Choosing N-representability conditions beyond P, Q and G: 8 electrons in 8 orbitals of the cation C[CH+]N with its C2–N bond stretched to 2.25 Å

The cation C₂H₆N⁺ (SMILES C[CH+]N, with its heavy atoms numbered from the left), with its C2–N bond stretched from 1.28 to 2.25 Å. Bond lengths in Å: C1–C2 1.45; N–H9 1.02. We keep 8 electrons in 8 localized RHF/cc-pVDZ orbitals, and freeze the other 16. Filled in the mean field: 1 = σ(C2–N), 2 = σ(N–H9), 3 = σ(C1–C2), 4 = p(N). Empty: 5 = p(C2), 6 = σ*(N–H9), 7 = σ*(C1–C2), 8 = σ*(C2–N).

H = Σ h_pq E_pq + ½ Σ (pq|rs)(E_pq E_rs − δ_qr E_ps), where E_pq = a_p†a_q + b_p†b_q, and a and b annihilate up and down electrons. Our bounds are for this finite model, defined by these rounded integrals, with h_pq = h_qp, (pq|rs) = (qp|rs) = (rs|pq) and all others zero. Repulsion integrals under 15 were replaced by their mean field. All energies are in millihartree.
h11 = −3409, h22 = −4031, h33 = −3319, h44 = −3515, h55 = −2804, h66 = −2773, h77 = −2162, h88 = −3432, h12 = −68, h13 = −95, h16 = 17, h17 = 44, h18 = 306, h23 = −8, h26 = −434, h28 = 48, h37 = 246, h38 = −110, h45 = 99, h67 = 9, h68 = 60, h78 = 46
(11|11) = 497, (11|22) = 371, (11|33) = 361, (11|44) = 393, (11|55) = 412, (11|66) = 330, (11|77) = 344, (11|88) = 494, (22|22) = 777, (22|33) = 189, (22|44) = 575, (22|55) = 209, (22|66) = 666, (22|77) = 181, (22|88) = 469, (33|33) = 742, (33|44) = 198, (33|55) = 510, (33|66) = 177, (33|77) = 649, (33|88) = 341, (44|44) = 646, (44|55) = 230, (44|66) = 494, (44|77) = 191, (44|88) = 495, (55|55) = 583, (55|66) = 194, (55|77) = 480, (55|88) = 383, (66|66) = 657, (66|77) = 171, (66|88) = 409, (77|77) = 632, (77|88) = 326, (88|88) = 564
(12|12) = 27, (13|13) = 18, (14|14) = 17, (15|15) = 30, (16|16) = 17, (17|17) = 16, (18|18) = 172, (24|24) = 65, (26|26) = 155, (28|28) = 40, (35|35) = 38, (37|37) = 146, (38|38) = 18, (46|46) = 25, (48|48) = 24, (57|57) = 31, (58|58) = 20, (68|68) = 23, (78|78) = 16
(11|12) = 29, (11|13) = 22, (11|16) = −19, (11|18) = 25, (11|26) = 62, (11|28) = −24, (11|37) = −72, (11|38) = 25, (22|12) = −30, (22|16) = 32, (22|18) = −156, (22|26) = 80, (22|37) = −17, (22|38) = 26, (22|45) = −52, (22|68) = 20, (33|12) = 16, (33|16) = −20, (33|17) = −30, (33|18) = 124, (33|37) = −25, (33|38) = −29, (33|45) = 32, (33|68) = −20, (44|18) = −158, (44|26) = 131, (44|37) = −22, (44|38) = 27, (44|45) = −59, (44|68) = 28, (55|12) = 18, (55|13) = 20, (55|16) = −25, (55|18) = 138, (55|26) = 22, (55|37) = −104, (55|45) = 37, (55|68) = −20, (55|78) = 15, (66|12) = −35, (66|16) = 38, (66|18) = −128, (66|38) = 22, (66|45) = −43, (66|68) = 21, (77|12) = 15, (77|16) = −19, (77|17) = −24, (77|18) = 116, (77|38) = −25, (77|45) = 29, (77|68) = −18, (88|12) = 24, (88|16) = −18, (88|18) = −55, (88|26) = 110, (88|28) = −21, (88|37) = −66, (88|38) = 26, (88|45) = −20
(12|26) = 22, (12|28) = −30, (12|68) = −15, (13|18) = 19, (13|37) = −16, (14|48) = −18, (15|35) = 18, (15|58) = 23, (16|26) = −22, (18|26) = −52, (18|37) = −42, (18|45) = 38, (18|68) = −23, (24|46) = 32, (26|45) = −17, (28|68) = 23, (35|57) = −31, (37|78) = −15

How cheaply can we bound the energy E of the lowest singlet to within 3? The variational 2-RDM (two-electron reduced density matrix) lower bound, or bootstrap, is a semidefinite program. Its unknowns are the one- and two-body moments (expectation values), and it minimizes ⟨H⟩ under conditions that the true state meets. The moments that it finds, the minimizer, need not be those of any state. They can be taken real, and averaged over spin rotations and the changes of orbitals' signs that leave H unchanged. We start with the sum rules ⟨N⟩ = 8, ⟨E_pq N⟩ = 8⟨E_pq⟩ and ⟨S²⟩ = 0, and with ⟨O†O⟩ ≥ 0 for every O that removes two electrons (the P condition), adds two (Q) or moves one (G). At each step we try further conditions, going on to larger ones, up to a limit, if none gains much. We shortlist them by their results, and from that list keep the cheapest that meets the target, or else the cheapest that gains at least half as much as the best.

For orbital 1, say, α1 = a1†a1, β1 = b1†b1, α1′ = 1 − α1, n1 = E11, m1 = 2 − n1, S1 is its spin, and z1, s1 and d1 project on zero, single and double occupation. A configuration lists the number of electrons in each orbital. The upper bound comes from a truncated configuration-interaction (CI) trial state, here multireference CISD (up to two electrons moved from 22220000, 22211000 or 12211001), at −17906.22. Its main configurations, with their weights rounded down, are 22220000 41.1%, 22211000 33.8%, 12211001 18.5%, 12220001 1.5%, 02220002 1.1%, 22111001 0.76%. We build several such states with the help of full CI, which is affordable here, and pick one with a small error. Full CI also guides the search, by showing how much is left to gain. Numbers are computed in floating point unless they are called proved. Proved bounds are rounded outwards. Unproved energies and gains can be off by 1 in their last digit, as we round them so that they add up. Working uses the printed numbers, an expectation value given without working uses the unrounded moments, and a 0 may be a small number rounded.

Step 1. P, Q and G give −17929.28, which leaves a gap of 23.06. We show a few of the moments, rounded, in units of 10⁻⁴. We mostly pick ones that differ a lot from the trial state's, or that a test below depends on.
moment | meaning | trial state | minimizer
m1 | holes in σ(C2–N) | 2449 | 2782
n8 | electrons in σ*(C2–N) | 2477 | 2913
z2 | σ(N–H9) empty | 50 | 87
m3n5 | holes in σ(C1–C2) times electrons in p(C2) | 179 | 402
m4n5 | holes in p(N) times electrons in p(C2) | 5607 | 5950
E81² | a pair from σ(C2–N) to σ*(C2–N) | −1033 | −1862
E64E42 | electrons from p(N) to σ*(N–H9) and from σ(N–H9) to p(N) | −234 | −611
Against the trial state, the minimizer changes the terms of H that move no electrons by +29.6. Among the others, it saves most on moving a pair from σ(C2–N) to σ*(C2–N) (−14.3), then an electron from σ(C2–N) to σ*(C2–N) (−11.2), then a pair from σ(N–H9) to σ*(N–H9) (−5.2).
With K = n5 + n6 + n7 + n8 electrons excited, ⟨K(K − 1)⟩/⟨K⟩ would be 1 for double excitations alone. It is 0.64 in the trial state and 0.80 in the minimizer, whose excitations come in larger bunches.

To find the numbered tests, we scan thousands of simple inequalities at the minimizer, and pick a few that it breaks, favouring short ones with a large estimated gain. For contrast, we sometimes add one that it meets.

(1) X = β3′ + α4′ + β4′ − α5 − β5 takes integer values, so X(X − 1) ≥ 0.
⟨½X(X − 1)⟩ = ⟨α5 + β5 + β3′α4′ + β3′β4′ − β3′α5 − β3′β5 + α4′β4′ − α4′α5 − β4′α5 − α4′β5 − β4′β5 + α5β5⟩ = 2912 + 2912 + 90 + 80 − 99 − 102 + 50 − 2873 − 102 − 102 − 2873 + 61 = −46, which is impossible. The trial state gives 20.4.

Erdahl's T2 condition is ⟨O†O + OO†⟩ ≥ 0 for any sum O of products of a creator followed by two annihilators. The three-body terms cancel.
(2) This tests the amplitude for moving an electron from σ(N–H9) to σ*(N–H9) with the T2 operators u = b2†a2a6, v = b6†a2a6 and w = b4†a2a4, writing (u,v) for ⟨u†v + vu†⟩.
(u,u) = ⟨α2β2′α6 + α2′β2α6′⟩ = ⟨α2′ − α2′β2′ − α2′α6 + β2′α6⟩ = 101 − 87 − 99 + 93 = 8
(v,v) = ⟨α2α6β6′ + α2′α6′β6⟩ = ⟨α6 − α2′α6 + α2′β6 − α6β6⟩ = 144 − 99 + 93 − 98 = 40
(w,w) = ⟨α2α4β4′ + α2′α4′β4⟩ = ⟨β4′ + α2′α4′ − α2′β4′ − α4′β4′⟩ = 2951 + 39 − 46 − 50 = 2894
(u,v) = ⟨b6†b2α2′ − b6†b2α6⟩ = −4 − 6 = −10
(u,w) = ⟨−a6†b4†b2a4⟩ = 227
(v,w) = ⟨−a4†b6†b4a6⟩ = 7
For O = 13u + 3v − w, (O,O) = 169(8) + 9(40) + 2894 + 78(−10) − 26(227) − 6(7) = −2118, which is impossible. The trial state gives 1532.

(3) X = n5 + n7 − m3, the electrons in σ(C1–C2), p(C2) and σ*(C1–C2) less 2, takes integer values, so X² ≥ X.
⟨X⟩ = ⟨n5 + n7 − m3⟩ = 5824 + 180 − 320 = 5684
⟨X²⟩ = ⟨m3 + n5 + n7 + 2 z3 + 2 d5 + 2 d7 − 2 m3n5 − 2 m3n7 + 2 n5n7⟩ = 320 + 5824 + 180 + 2(89) + 2(61) + 2(79) − 2(402) − 2(343) + 2(140) = 5572
⟨½X(X − 1)⟩ = ½(5572) − ½(5684) = −56, which is impossible. The trial state gives 39.

T1 is like T2, but for products of three annihilators. T2′ extends T2 by letting each of its two squares add its own single annihilators, on any of the same orbitals, to O. Braces limit O to some orbitals. Three sets in braces give the orbitals for each of O's three factors. Doublet or quartet limits O to that spin. We can ask that a few orbitals have a positive reduced density matrix, with only the electron numbers and spins that the other orbitals can complete. Its higher moments are new unknowns, shared with any other condition on those orbitals. Three-positivity is ⟨O†O⟩ ≥ 0 for every O with terms of degree one and three, with the three-body moments as new unknowns.
A condition's cost is its number of Lagrange multipliers: one for an equation or inequality, and r(r + 1)/2 for each spin block with r rows, which makes 6304 for P, Q and G. Its least eigenvalue is that of its matrix at the current minimizer, in the moments' units, with a row for each distinct product of operators. Its gain is the rise in the bound when we add it and solve again. A density matrix has a row for each allowed state. Higher moments are chosen to make the least eigenvalue as large as possible, even where kept conditions share them.
To search for good orbitals for a type of condition, we estimate the gains of many choices, solve with up to three of the most promising, and list the best. Other candidates may just take the orbitals of a numbered test. In all we solve with 15 conditions, and list 10.
condition | cost | least eigenvalue | gain
(2) with any coefficients | 6 | −13 | 0.25
T2 on {1,7} | 39 | −13 | 0.03
(3) for every choice of orbitals | 56 | – | 0.14
density matrix of {3,4,5} | 105 | −1.9 | 0.19
density matrix of {2,4,6} | 105 | −3.1 | 0.97
(1) for every choice of orbitals | 168 | – | 0.15
T2′ on {1,3,7} | 606 | −41 | 0.49
three-positivity on {2,4,6} | 1094 | −29 | 0.94
quartet T2 on {1,2,5,6,8} | 1275 | −41 | 1.88
T1 on {4,5}{1,3,4,7,8}{3,4,5,7,8} | 1312 | −100 | 2.63
We keep quartet T2 on {1,2,5,6,8}, and the gap falls to 21.18.

Step 2. The unit is now 10⁻³.
moment | meaning | trial state | minimizer
m1 | holes in σ(C2–N) | 245 | 283
m4 | holes in p(N) | 557 | 600
n8 | electrons in σ*(C2–N) | 248 | 296
E81 | an electron from σ(C2–N) to σ*(C2–N) | −473 | −470
E81² | a pair from σ(C2–N) to σ*(C2–N) | −103 | −176
⟨K(K − 1)⟩/⟨K⟩ is 0.76, against 0.64 in the trial state.

We solve with 18 conditions, and list 9.
condition | cost | least eigenvalue | gain
T2′ on {7,8} | 81 | −0.68 | 0.01
density matrix of {1,3,7} | 105 | −0.31 | 0.81
T2 on {1,3,7} | 423 | −3.6 | 0.43
quartet T2 on {3,4,5,7,8} | 1275 | −5.0 | 1.66
T1 on {3,4,5}{1,5,7,8}{3,4,5,8} | 1312 | −13 | 2.77
T2 on {1,3,7,8} | 2380 | −6.0 | 1.81
T1 on {1,3,4,5,7,8} | 2695 | −15 | 4.56
T2′ on {1,3,4,5,8}†{4,5}{1,3,4,5} | 2810 | −27 | 1.60
T2′ on {1,3,5,7} | 2928 | −4.4 | 1.87
We keep T1 on {3,4,5}{1,5,7,8}{3,4,5,8}, and the gap falls to 18.41.

Step 3.
moment | meaning | trial state | minimizer
m1 | holes in σ(C2–N) | 245 | 282
m4 | holes in p(N) | 557 | 595
n8 | electrons in σ*(C2–N) | 248 | 294
E81 | an electron from σ(C2–N) to σ*(C2–N) | −473 | −470
E81² | a pair from σ(C2–N) to σ*(C2–N) | −103 | −172
⟨K(K − 1)⟩/⟨K⟩ is 0.76, against 0.64 in the trial state.

We solve with 15 conditions, and list 9.
condition | cost | least eigenvalue | gain
density matrix of {1,3,5,7} | 945 | −0.08 | 2.06
quartet T2 on {1,3,4,7,8} | 1275 | −1.8 | 0.61
T2′ on {1,2,6,8} | 2928 | −3.3 | 0.97
T1 on {4,6,8}{2,5,6,8}{1,2,3,4,6,8} | 3256 | −4.0 | 1.45
T1 on {1,2,3,4,5,6,8} | 6958 | −6.8 | 2.38
T2′ on {1,4,5,6,8}†{1,4,8}{1,3,4,5,8} | 7938 | −16 | 2.29
T1 on {1,5,6,8}{2,5,7,8}{1,2,3,4,6,7} | 8341 | −4.4 | 2.15
quartet T2 on {1,2,3,4,6,7}†{1,3,4,5,6,8}{2,3,4,5,6,7,8} | 13203 | −4.1 | 2.51
all of T1 | 15792 | −7.0 | 4.50
We keep T1 on {1,2,3,4,5,6,8}, and the gap falls to 16.03.

Step 4. The unit is now 10⁻⁴.
moment | meaning | trial state | minimizer
m1 | holes in σ(C2–N) | 2449 | 2834
m4 | holes in p(N) | 5568 | 5911
n8 | electrons in σ*(C2–N) | 2477 | 2927
E81 | an electron from σ(C2–N) to σ*(C2–N) | −4732 | −4698
E81² | a pair from σ(C2–N) to σ*(C2–N) | −1033 | −1698
Against the trial state, the minimizer changes the terms of H that move no electrons by +30.2. Among the others, it saves most on moving an electron from σ(C2–N) to σ*(C2–N) (−16.2), then a pair from σ(C2–N) to σ*(C2–N) (−11.4).

(4) Let T = S2 + S4 + S7, the spin of σ(N–H9), p(N) and σ*(C1–C2), and X = s4 − s2 − s7. If just 4 is singly occupied, X = 1 and a spin is left over, so T² ≥ ¾. Otherwise X ≤ 0. So T² ≥ ¾X.
⟨T² − ¾X⟩ = ⟨(3/2) s2 + (3/2) s7 + 2 S2·S4 + 2 S2·S7 + 2 S4·S7⟩ = (3/2)(50) + (3/2)(33) + 2(−17) + 2(−6) + 2(−18) = 42.5, so it holds. The trial state gives 87.

We solve with 9 conditions, and list 8.
condition | cost | least eigenvalue | gain
(4) alone | 1 | – | 0.00
density matrices of {1,3,4,7} and {1,3,5,7} | 1890 | −0.75 | 2.34
three-positivity on {1,3,5,7} | 5732 | −37 | 1.93
T2′ on {1,3,4,5,7} | 10455 | −43 | 1.69
quartet T2 on {1,2,3,4,5,6,7} | 10878 | −21 | 1.02
all of T1 | 15792 | −38 | 2.12
T2′ on {1,3,4,5,7,8} | 30201 | −205 | 6.59
T2 on {1,3,4,5,6,7,8}†{1,3,4,5,8}{1,3,4,5,7,8} | 35700 | −160 | 5.53
We keep T2′ on {1,3,4,5,7,8}, and the gap falls to 9.44.

Step 5.
moment | meaning | trial state | minimizer
d8 | σ*(C2–N) doubly occupied | 161 | 320
z1 | σ(C2–N) empty | 155 | 288
S4·S5 | spin correlation of p(N) and p(C2) | −4049 | −3800
E62² | a pair from σ(N–H9) to σ*(N–H9) | −1343 | −1520
E81² | a pair from σ(C2–N) to σ*(C2–N) | −1033 | −1721

We solve with 5 conditions, and list 4.
condition | cost | least eigenvalue | gain
three-positivity on {1,2,6,8} | 5732 | −14 | 0.56
T2′ on {1,2,4,6,8} | 10455 | −21 | 0.88
T2 on {1,2,4,5,6,8} | 27531 | −19 | 0.60
T2 on {1,3,4,5,6,7,8}†{1,3,4,5,8}{1,3,4,5,7,8} | 35700 | −6.4 | 0.08
The last addition has cut the gain of T2 on {1,3,4,5,6,7,8}†{1,3,4,5,8}{1,3,4,5,7,8} from 5.53 to 0.08. We keep three-positivity on {1,2,6,8}, and the gap falls to 8.88.

Step 6.
moment | meaning | trial state | minimizer
d8 | σ*(C2–N) doubly occupied | 161 | 311
z1 | σ(C2–N) empty | 155 | 286
S4·S5 | spin correlation of p(N) and p(C2) | −4049 | −3803
E62² | a pair from σ(N–H9) to σ*(N–H9) | −1343 | −1514
E81² | a pair from σ(C2–N) to σ*(C2–N) | −1033 | −1716

We solve with 5 conditions, and list 4.
condition | cost | least eigenvalue | gain
three-positivity on {2,6,7,8} | 5732 | −4.2 | 0.01
T2′ on {1,2,4,6,8} | 10455 | −11 | 0.38
all of T1 | 15792 | −16 | 0.14
quartet T2 | 25200 | −13 | 0.19
We keep T2′ on {1,2,4,6,8}, and the gap falls to 8.50.

In one more step we solve with 3 conditions, but the one that we would keep narrows the gap by only 2%. We stop without it.

These six additions cost 55933, and fall short of the target. Leaving out each addition in turn would lose 0.00, 0.00, 0.51, 6.43, 0.06 and 0.38. For comparison, P, Q and G would leave 13.96 with all of T1 at a cost of 15792, or 5.90 with all of T2′ at a cost of 164856.

For the conditions that we kept, the Lagrange multipliers write H as a constant plus terms with nonnegative expectation values (a sum-of-squares certificate, too long to print). Rounding them and the trial state, checking in exact arithmetic and rounding the result outwards proves −17914.73 ≤ E ≤ −17906.21.
Evaluating the certificate in the trial state shows where the remaining gap is, rounded so as to add up: 0.28 in P, 0.41 in Q, 3.78 in G, 0.35 in T1 on {1,2,3,4,5,6,8}, 2.79 in T2′ on {1,3,4,5,7,8}, 0.24 in three-positivity on {1,2,6,8} and 0.65 in T2′ on {1,2,4,6,8}. The other conditions have under 0.01 each. Full CI gives −17907.99, so 1.77 of the gap is the trial state's own error.